An acceptor in a cubic valence band

The Luttinger parameters are γ₁ = 1, γ₂ = 0.3 and γ₃ = 0.4. With spin-3/2 matrices J, in effective atomic units, H = 0.875p² − 0.3Σ_a p_a²J_a² − 0.4Σ_(a<b) p_ap_b(J_aJ_b + J_bJ_a) − 1/r. Enclose E, the lowest level with F_z = L_z + J_z ≡ 1/2 mod 4 and odd parity, in the 3D continuum.

Bounds, including intermediate ones, are rounded outwards (lower ones down, upper ones up). Gaps and percentages come from the printed numbers.

The bands' inverse masses are 0.4 and 1.6 along [001], and 0.2 and 1.8 along [111]. The kinetic energy is ½p·Gp for a 12×12 matrix G, whose symmetric choice has eigenvalues −0.4485 (×4), 1.249 (×4), 1.6 (×2) and 2.8 (×2). The momenta commute, so 0.37iε_abc J_c + 0.13iε_abc J_c³ can be added to G_ab for free, which makes them 0.1957 (×4), 0.2080 (×4), 0.80125 (×2) and 4.39125 (×2).

The kinetic energy is at least 0.0975p², and the sector's lowest Coulomb level has n = 2, so E ≥ −1/(2·0.195·2²) ≥ −0.6411. From above, the trial function r e^(−λr) with nℓ, m, spin = 2p, 1, −1/2 has ⟨H⟩ = 0.44λ² − 0.5λ, and λ = 0.57 gives E ≤ −0.1420.

To prove E ≥ ε, show that H − ε has no negative eigenvalue. For a share t of the kinetic energy, write H − ε = [t(p² + λ²)/2 − 1/r] + W. The bracket is diagonal in the Sturmians, which are Coulomb functions with the common exponent λ and ⟨1/r⟩ = 1. Its entries are tλn − 1, with n = radial nodes + ℓ + 1, so only the first few are negative. W is a sum of squares ‖Xψ‖². Projecting each Xψ on a few Sturmians can only lower it, and leaves a finite matrix (Bazley–Fox).

Now every square is projected on n ≤ N + 1 and ℓ ≤ max ℓ + 1. The upper bound is Rayleigh–Ritz's on n ≤ N, with its own λ, and both are checked in interval arithmetic.
N | max ℓ | functions | λ | t | lower | upper | gap/binding | seconds, given λ
2 | 1 | 3 | 2.2 | 0.19 | −0.485 | −0.29 | 0.45 | 0.1
3 | 2 | 6 | 2.2 | 0.19 | −0.475 | −0.29 | 0.43 | 0.1
4 | 3 | 16 | 2.2 | 0.18 | −0.4399 | −0.417 | 0.053 | 0.2
6 | 5 | 47 | 2.5 | 0.13 | −0.4342 | −0.4308 | 0.0079 | 0.2
8 | 6 | 89 | 3 | 0.096 | −0.43328 | −0.4315 | 0.0041 | 0.2
11 | 7 | 212 | 3 | 0.096 | −0.432772 | −0.43257 | 4.7e-4 | 0.4
15 | 8 | 356 | 3 | 0.096 | −0.432725 | −0.432619 | 2.4e-4 | 0.8
19 | 9 | 690 | 4 | 0.054 | −0.432691 | −0.432678 | 3.0e-5 | 3
The binding energy obeys 0.432678 ≤ −E ≤ 0.432691, and relative gaps use its lower end. The earlier lower bound falls short of the best upper one by 48% (G's least eigenvalue).

At N = 11 and ε = −0.432772, W = ½p·(G − 0.096)p + 0.000772.

Keeping only the lowest angular momenta, at N = 11 and the same λ, with t searched afresh:
max ℓ | its weight in ψ at N = 19 (uncertified) | lower | upper
1 | 0.9161 | −0.487 | −0.29
3 | 0.0772 | −0.4371 | −0.4249
5 | 0.0063 | −0.43311 | −0.43172

The best Ritz function's moments (uncertified), with the first trial's in brackets, are ⟨1/r⟩ ≈ 0.865 (0.285), ⟨r⟩ ≈ 1.48 (4.39), ⟨p²⟩ ≈ 3.31 (0.325), ⟨J_z⟩ ≈ 0.475 (−0.500) and ⟨J_z²⟩ ≈ 1.14 (0.250).

Other levels, bounded the same way:
sector | level | lower | upper | level − E ≥ | ≤
F_z ≡ 3/2 mod 4, even | 1 | −1.0179 | −1.0167 | −0.5853 | −0.5840
F_z ≡ 1/2 mod 4, even | 1 | −1.0179 | −1.0167 | −0.5853 | −0.5840
F_z ≡ 3/2 mod 4, odd | 1 | −0.43272 | −0.43262 | −0.00005 | 0.00008

Varying a factor on γ₂ and γ₃:
factor | binding at least | at most
0.3 | 0.15426 | 0.15427
0.6 | 0.20902 | 0.20904
0.9 | 0.33852 | 0.33855
1 | 0.43267 | 0.43270